Weighted clusters for the spin-1/2 Heisenberg model on the bond-decorated Shastry–Sutherland lattice, J = (1, 1, 1)

Spins 1/2 sit on the infinite Shastry–Sutherland lattice with an extra site on every bond. Its 2D cell has 14 sites (A1 to A4, B1 to B8, C1, C2), and B6(0,−1) is B6 shifted by (0,−1) cells. Each cell's 20 bonds form three symmetry classes:
class 1, J₁ = 1: A1–B3, A1–B4, A2–B2, A2–B5, A3–B6(0,−1), A3–B8, A4–B1, A4–B7 (making three-site paths)
class 2, J₂ = 1: A1–B1, A1–B2, A2–B4(1,0), A2–B6, A3–B5, A3–B7, A4–B3(0,−1), A4–B8(−1,0) (making three-site paths)
class 3, J₃ = 1: A1–C1, A2–C2, A3–C1(1,−1), A4–C2 (making three-site paths)
H = Σ J Sᵢ·Sⱼ counts each bond once, with ħ = 1. Bound the ground-state energy per site, e.

Bounds are rounded outwards (lower ones down, upper ones up), and a tiny safety margin can shift even round values. Gaps and percentages come from the printed numbers.

Let c₁, c₂, c₃ be the means of ⟨S·S⟩ over each class. Then e = (4/7)c₁ + (4/7)c₂ + (2/7)c₃. Adding angular momenta shows 2c₁ + 2c₂ + c₃ ≥ −7/4 on a five-arm star (A1, B1, B2, B3, B4, C1). Multiplying by 2/7 gives e ≥ −0.5000.

Any state bounds e from above. These repeat a unit along the given cell vectors, perhaps with commuting or disjoint gates on top, so that interval arithmetic can evaluate them on the infinite lattice.
optimized unit | repeated by | e ≤
14 unentangled spins | (1,0) (0,1) | −0.3571
14 spins with 20 commuting gates exp(−iθSᶻSᶻ), one a bond, in local axes | (1,0) (0,1) | −0.4731
two 14-site clusters | (1,0) (0,2) | −0.4533
two 14-site clusters joined by six 4-site gates | (1,0) (0,2) | −0.4807

For Anderson's cluster bound, spread one cell's total couplings, 8 for c₁, 8 for c₂ and 4 for c₃, over the matching terms in a cluster, to make an operator W. Averaged over its symmetry copies, ⟨W⟩ = 14e in the ground state, so e ≥ λ/14 for its lowest eigenvalue λ. The weights can be tuned, and other terms added with weights that cancel over equivalent places, since neither changes that average. These are six of 47 clusters tried with tuned weights, each the best trade-off of bound and simplicity in its size range, except IV, picked as a weaker contrast:
I, A1 with its five neighbours: A1, C1, B3, B4, B1, B2
II, A1 with its five neighbours and two further sites: A1, C1, B3, B4, B1, B2, A2, A4
III, B1 with its two neighbours and eight further sites: B1, A4, A1, B2, C2, B8(−1,0), B4, B7, B3(0,−1), B3, A2
IV, an octagon with four of its twelve neighbours: A1, B2, A2, B6, A3(0,1), B7(0,1), A4(0,1), B3, C1, C2, C1(1,0), C2(0,1)
V, C1 with its two neighbours and ten further sites: C1, A1, A3(−1,1), B3, B4, B6(−1,0), B8(−1,1), A2(−1,0), A4(0,1), B1, B2, B5(−1,1), B7(−1,1)
VI, C1 with its two neighbours and twelve further sites: C1, A1, A3(−1,1), B3, B4, B6(−1,0), B8(−1,1), A2(−1,0), A4(0,1), C2(−1,0), C2(0,1), B1, B2, B5(−1,1), B7(−1,1)

The table has certified lower bounds on e, with the number of free weights in brackets. The gap is from a row's best bound to the best trial state's energy, relative to that energy's magnitude, 0.4807.
cluster | sites | bonds by class | equal weights | tuned weights | added pair terms | added four-site terms | gap | seconds
I | 6 | 2+2+1 | −0.5001 | none free | none free | none free | 4.0% | <0.1
II | 8 | 4+2+1 | −0.5574 | −0.5001 (1) | none free | none free | 4.0% | 0.2
III | 11 | 5+4+2 | −0.5318 | −0.4987 (8) | −0.4917 (26) | not run | 2.3% | 1
IV | 12 | 4+4+4 | −0.5705 | none free | none free | none free | 19% | 0.2
V | 13 | 4+8+2 | −0.5197 | −0.4957 (1) | −0.4920 (2) | not run | 2.4% | 0.8
VI | 15 | 4+8+4 | −0.5217 | −0.4951 (2) | −0.4914 (4) | not run | 2.2% | 12
On VI, tuned weights close 65% of the gap from −0.5217 and added pair terms 9.0%. The 11 sites of III beat the 12 of IV by 0.0788.

Number the sites of V from 1 to 13. Each row's terms share its weight evenly.
for | terms | equal weight | mean in a ground state of that W | tuned weight
c₁ | 2–4, 2–5, 3–6, 3–7 | 8 | −0.367 | 8
c₂ | 2–10, 2–11, 3–12, 3–13 | 4 | −0.269 | 7.4
c₂ | 4–9, 5–8, 6–8, 7–9 | 4 | −0.447 | 0.6
c₃ | 1–2, 1–3 | 4 | −0.369 | 4
Equal weights let c₂ be −0.447 on 4–9 but −0.269 on the equivalent 2–10. Tuning gives these two terms the weights 0.15 and 1.9, and both means become −0.347 in a mixture of the tuned W's lowest states. For total Sᶻ = 1/2, 3/2, 5/2, 7/2, 9/2, W's lowest levels are −6.9387, −6.9387, −6.9387, −6.7903, −6.6056, and no other sector goes below the least of them. With these rounded weights, interval Cholesky factorization proves W ≥ −6.9388, so e ≥ −0.4957.

That optimum still tells apart operators that the lattice makes equivalent. Added terms equalize the set below.
added terms | mean beforehand | weight
S·S on 4–7, 5–6 | 0.219 | −1.9
S·S on 10–11, 12–13 | 0.250 | 1.9
The four earlier weights are now 8, 7.5, 0.5, 4. With this rounding, W ≥ −6.8876, so e ≥ −0.4920, a gain of 0.0037.

The best lower bound is the table's entry for VI with added pair terms, whose certificate isn't printed. So −0.4914 ≤ e ≤ −0.4807, which is 0.1236 to 0.1343 below the unentangled state's −0.3571. Quantum Monte Carlo on 896 sites at temperature 1/40 gives an uncertified −0.4821 ± 0.0001, 87% of the way from the lower bound to the upper.
uncertified mean | optimum of cluster VI | best trial state | difference × coefficient in e
c₁ | −0.3518 | −0.3363 | 0.0089
c₂ | −0.3430 | −0.3365 | 0.0037
c₃ | −0.3302 | −0.3372 | −0.0020
The last column adds up to 0.0106, which differs from cluster VI's gap of 0.0107 owing to rounding.

Retuning cluster V, without added terms, at other values of J₂ gives these bounds, beside its uncertified means:
J₂ | e ≥ | c₁ | c₂ | c₃
0.25 | −0.3739 | −0.43 | −0.20 | −0.35
0.5 | −0.4072 | −0.41 | −0.26 | −0.34
0.75 | −0.4485 | −0.38 | −0.31 | −0.33
1.25 | −0.5474 | −0.33 | −0.38 | −0.31
1.5 | −0.6027 | −0.31 | −0.40 | −0.30
2 | −0.7215 | −0.27 | −0.43 | −0.27
Used as a trial state at another J₂, the original ground state has energy e + ((4/7)c₂)(J₂ − 1), which can't be below that row's bound. Since e ≤ −0.4807, J₂ = 2 gives c₂ ≥ (−0.7215 + 0.4807)/(4/7) ≥ −0.422 and J₂ = 0.5 gives c₂ ≤ (−0.4072 + 0.4807)/(−2/7) ≤ −0.257.